Two-orbital bosons with pair exchange on the kagome lattice at filling 1/2

Each site of the infinite kagome lattice (corner-sharing triangles) holds any number of bosons a and b, with n = n_a + n_b. A site has 4 neighbours.
H = −Σ_⟨ij⟩ K_ij + Σ u_i, with K_ij = a_i†a_j + b_i†b_j + h.c. and u = 12n(n − 1) − 2(a†² + b†²)(a² + b²).
Bound e, the lowest energy per site at mean density ⟨n⟩ = 1/2.

Bounds and percentage ranges are rounded outwards (lower ends down, upper ends up). Gaps and other percentages come from the printed numbers.

Anderson's bound writes H as a sum of overlapping cluster Hamiltonians h, each at least its lowest level. Single bonds need no chemical potential here. Each h conserves N = Σ n, so small N can be diagonalized (levels at or near the minimum are rounded down, to certified floors). For the tail of large N, h is bounded by a sum of one-site floors, since ±K_ij ≤ n_i + n_j, and (a†² + b†²)(a² + b²) ≤ n² gives u ≥ −12n + 10n².
A bond has h = −K₁₂ + ¼(u₁ + u₂). On |b, b⟩, |a, b⟩, |a, a⟩, |b², 0⟩, |ab, 0⟩, |a², 0⟩ (symmetrized) it is [0, 0, 0, −2, 0, 0; 0, 0, 0, 0, −2, 0; 0, 0, 0, 0, 0, −2; −2, 0, 0, 5, 0, −1; 0, −2, 0, 0, 6, 0; 0, 0, −2, −1, 0, 5]. For N = 0…2 the lowest levels are 0, −1.0001, −0.828. For whole n the floor is 2.5n² − 4n ≥ 3n − 4.5 on each end, so h ≥ 3N − 9, which is at least 0 from N = 3 on. So e ≥ 2 × (−1.0001) ≥ −2.001.

For the star of bonds around a site, let h be 0.53u + 0.59n at the centre, plus the mean of 0.47u + 0.48n − 2K over its 4 neighbours. For N = 0…7 the lowest levels are 0, −0.672, −0.9277, −0.9286, −0.714, −0.036, 1.543, 3.434. For whole n the floor is 5.3n² − 7.77n ≥ 2n − 4.47 on the centre and 1.175n² − 1.79n ≥ 2n − 2.88 on each of 4 tips, so h ≥ 2N − 15.99, which is at least 0.01 from N = 8 on. The stars add up to H with u replaced by u + 1.07n, so e ≥ −0.535 − 0.9286 ≥ −1.464.

Trial states bound e from above. The best Gutzwiller product of one-site states that was found has probabilities P(0), P(1), … ≈ 0.511, 0.478, 0.011, <0.001, … with a condensate amplitude of 0.60. From its unrounded amplitudes, on-site energy 0.206 and hopping −1.421 give e ≤ −1.215. Products of clusters of 2 sites, holding 1/4 of the bonds, give −1.233. Those of 3 sites, holding 1/2 of the bonds, give −1.259.

In the table, a cluster's bonds first have equal weights within a class, each with its share of its ends. Then each u, n and bond gets its own weight. The chemical potential is optimized for every entry. Sectors up to the listed N are certified one by one, on symmetric states, which hold the lowest level by Perron–Frobenius. A double star is a bond and every bond that touches it. A star's rim is the bonds among its tips. 'With all neighbours' adds every adjacent site, and all bonds among them. An asterisk means that the tail's floor is reached, so a higher N could do better. Gaps from the reweighted bounds to −1.259 are relative to T = 1.45, the size of the hopping energy in the cluster product.
clusters | sites | N ≤ | states in the largest sector | e ≥ (equal) | e ≥ (reweighted) | gap | seconds
bonds | 2 | 18 | 670 | −2.001 | −2.001 | 51% | 0.3
pairs of adjacent bonds | 3 | 5 | 136 | −1.613 | −1.612 | 24% | 0.1
triangles | 3 | 5 | 52 | −1.582 | −1.582 | 22% | 0.04
stars | 5 | 8 | 1813 | −1.465 | −1.464 | 14% | 0.4
stars with their rims | 5 | 8 | 3782 | −1.484 | −1.462 | 14% | 0.8
double stars | 7 | 10 | 185129 | −1.426 | −1.418* | 11% | 96
bonds with all neighbours | 7 | 10 | 185129 | −1.451 | −1.418* | 11% | 84

For the bonds with all neighbours, leaving the weights of n, of u or of the bonds unoptimized gives −1.425, −1.432 or −1.450. With all weights free, also making equivalent sites agree on every P(n) up to n = 4 adds nothing visible. Thus −1.418 ≤ e ≤ −1.259, and the Gutzwiller bound is too high by 3.0% to 14% of T.

With the hopping scaled by s, using reweighted stars with their rims:
s | e ≥ | Gutzwiller e ≤
1/4 | −0.324 | −0.263
1/2 | −0.680 | −0.553
3/4 | −1.061 | −0.871
5/4 | −1.880 | −1.581
3/2 | −2.310 | −1.966
2 | −3.201 | −2.782
As e is concave in s, the true hopping energy at s = 1 is at least (−3.201 + 1.259)/1 = −1.942 and at most (−1.259 + 0.324)/0.75 < −1.246.